Building a superpotential for the Hellmann pseudopotential in four dimensions, one function at a time

In the continuum in four dimensions, H = −½∇² + V(r) in atomic units, with V(r) = −1/r + 20e^(−r)/r. Bound the lowest level E with ℓ = 0 and with ℓ = 2 by factorizing H. Errors are relative to the binding energy.

Bounds are rounded outwards (lower ones down, upper ones up). Errors come from the printed numbers, unless stated otherwise.

For ℓ = 0 and any φ(r), let A = d/dr − 3/(2r) + φ. On reduced radial functions H = ½A†A + L, where L = V + ½(φ′ + 3φ/r − φ²), so E ≥ inf L (Barta), as A†A ≥ 0. If the solution of Au = 0 has a finite norm and energy, it gives the upper bound ⟨L⟩. Maximizing inf L is a convex problem. Of 26 candidate terms, each step adds the one that does best and can be rounded and proved in interval arithmetic, with near ties going to the shorter formula. A few of the others, picked by rank, are compared with it, using unrounded and uncertified optima. The tables give each step's bounds, L at a few radii, and the time to round and prove the lower bound. Errors are measured from the middle of the node count's interval.

1. Alone, r e^(−0.0025r²) leaves an error of 21%. Using r e^(−0.05r) instead would make it 1.1 times as large, and using r/(400 + r²) instead would make it 1.1 times as large. With φ = 0.048r e^(−0.0025r²), L = −1/r + 0.096e^(−0.0025r²) − 0.00012r²e^(−0.0025r²) − 0.001152r²e^(−0.005r²) + 20e^(−r)/r ≥ −0.1119, tightest at r ≈ 5.3 and 14.
2. Adding e^(−0.5r) removes 45% of the error. That gain would be 40% as large with r e^(−0.25r²), 14% with r/(4 + r²) and 6.8% with 1/√r. With φ = 0.0448r e^(−0.0025r²) − 1.4e^(−0.5r), L = −1/r + 0.0896e^(−0.0025r²) − 0.000112r²e^(−0.0025r²) − 0.00100352r²e^(−0.005r²) − 2.1e^(−0.5r)/r + 0.35e^(−0.5r) + 0.06272r e^(−0.0025r(200 + r)) + 20e^(−r)/r − 0.98e^(−r) ≥ −0.1032, tightest at r ≈ 4.6 and 14.
3. Adding r e^(−0.5r) removes 94% of the error. That gain would be 92% as large with r e^(−0.04r²), 83% with e^(−0.2r) and 80% with 1/√r. With φ = 0.0391r e^(−0.0025r²) − 3.5e^(−0.5r) + 0.4115r e^(−0.5r), φ′ = 0.0001955(200 − r²)e^(−0.0025r²) + 1.75e^(−0.5r) + 0.20575(2 − r)e^(−0.5r) and L ≥ −0.0934, tightest at r ≈ 4.1 and 7.3.
4. Adding r e^(−0.25r²) removes 35% of the error. That gain would be 37% as large with r/(400 + r²). With φ = 0.0391r e^(−0.0025r²) − 3.45e^(−0.5r) + 0.395r e^(−0.5r) − 0.07r e^(−0.25r²), φ′ = 0.0001955(200 − r²)e^(−0.0025r²) + 1.725e^(−0.5r) + 0.1975(2 − r)e^(−0.5r) + 0.035(r² − 2)e^(−0.25r²) and L ≥ −0.09317, tightest at r ≈ 3.5, 6.2 and 12.
5. Adding r/√(100 + r²) removes 41% of the error. That gain would be 62% as large with r e^(−0.05r). With φ = 0.013r e^(−0.0025r²) − 3.29e^(−0.5r) + 0.3425r e^(−0.5r) − 0.1r e^(−0.25r²) + 0.29425r/√(100 + r²), φ′ = 0.000065(200 − r²)e^(−0.0025r²) + 1.645e^(−0.5r) + 0.17125(2 − r)e^(−0.5r) + 0.05(r² − 2)e^(−0.25r²) + 29.425/(100 + r²)^(3/2) and L ≥ −0.09299, tightest at r ≈ 3.3, 7.3 and 13.

A validated node count gives −0.0927363 < E < −0.0927362.
step | lower | error | upper | error | L(3) | L(5.3) | L(7.7) | L(11) | L(20) | time
1 | −0.1119 | 21% | u ∉ L² | – | 0.0815 | −0.1116 | −0.1028 | −0.1068 | −0.0947 | 30 ms
2 | −0.1032 | 11% | u ∉ L² | – | −0.0093 | −0.1000 | −0.0913 | −0.0983 | −0.0878 | 40 ms
3 | −0.0934 | 0.72% | u ∉ L² | – | −0.08265 | −0.09304 | −0.09338 | −0.09332 | −0.07709 | 70 ms
4 | −0.09317 | 0.47% | u ∉ L² | – | −0.09147 | −0.09311 | −0.09306 | −0.09312 | −0.07708 | 0.1 s
5 | −0.09299 | 0.27% | −0.092713 | 0.025% | −0.09204 | −0.09294 | −0.09297 | −0.09285 | −0.08862 | 0.2 s

Refitting without one term multiplies the final unrounded error by 4.9 (r e^(−0.0025r²)), 43 (e^(−0.5r)), 24 (r e^(−0.5r)), 2.6 (r e^(−0.25r²)) and 1.7 (r/√(100 + r²)). At step 5 the dual optimum (uncertified), the lowest-energy distribution that these terms can't rule out, puts probabilities 0.056, 0.178, 0.521 and 0.245 at r ≈ 3.34, 5.47, 7.12 and 13.5. Its ⟨r⟩ ≈ 8.18 and ⟨V⟩ ≈ −0.125 compare with the true 8.04 and −0.125.

For ℓ = 2, L = V + ½(φ′ + 7φ/r − φ²).

1. Alone, a constant leaves an error of 2.2%. Using 1/(50 + r) instead would make it 3.7 times as large, and using r/(100 + r²) instead would make it 3.9 times as large. With φ = 0.285, L = −0.0025/r − 0.0406125 + 20e^(−r)/r ≥ −0.04082, tightest at r ≈ 12. Here u = r^(7/2) exp(−0.285r).
2. Adding r e^(−0.04r²) removes 30% of the error. That gain would be 56% as large with e^(−0.2r). With φ = 0.28 − 0.026r e^(−0.04r²), L = −0.02/r − 0.0392 − 0.104e^(−0.04r²) + 0.00728r e^(−0.04r²) + 0.00104r²e^(−0.04r²) − 0.000338r²e^(−0.08r²) + 20e^(−r)/r ≥ −0.04056, tightest at r ≈ 6.3 and 14. Here u = r^(7/2) exp(−0.28r − 0.325e^(−0.04r²)).
3. Adding r/√(25 + r²) removes 34% of the error. That gain would be 94% as large with r e^(−0.01r²). With φ = 0.22 − 0.013r e^(−0.04r²) + 0.0638r/√(25 + r²), φ′ = 0.00052(2r² − 25)e^(−0.04r²) + 1.595/(25 + r²)^(3/2) and L ≥ −0.04035, tightest at r ≈ 7.0 and 14.

A validated node count gives −0.039949 < E < −0.039948.
step | lower | error | upper | error | L(5) | L(9.6) | L(14) | L(20) | L(30) | time
1 | −0.04082 | 2.2% | −0.03946 | 1.2% | −0.01416 | −0.04073 | −0.04079 | −0.04074 | −0.04070 | 8 ms
2 | −0.04056 | 1.5% | −0.03981 | 0.35% | −0.03270 | −0.03961 | −0.04055 | −0.04020 | −0.03987 | 30 ms
3 | −0.04035 | 1.0% | −0.03978 | 0.42% | −0.02865 | −0.04005 | −0.04035 | −0.04031 | −0.04032 | 70 ms

At step 3 the dual optimum (uncertified), the lowest-energy distribution that these terms can't rule out, puts probabilities 0.176, 0.719 and 0.105 at r ≈ 7.11, 13.7 and 52.9. Its ⟨r⟩ ≈ 16.7 and ⟨V⟩ ≈ −0.0788 compare with the true 14.6 and −0.0767.

These factorizations alone put the excitation energy between 0.05236 and 0.05318.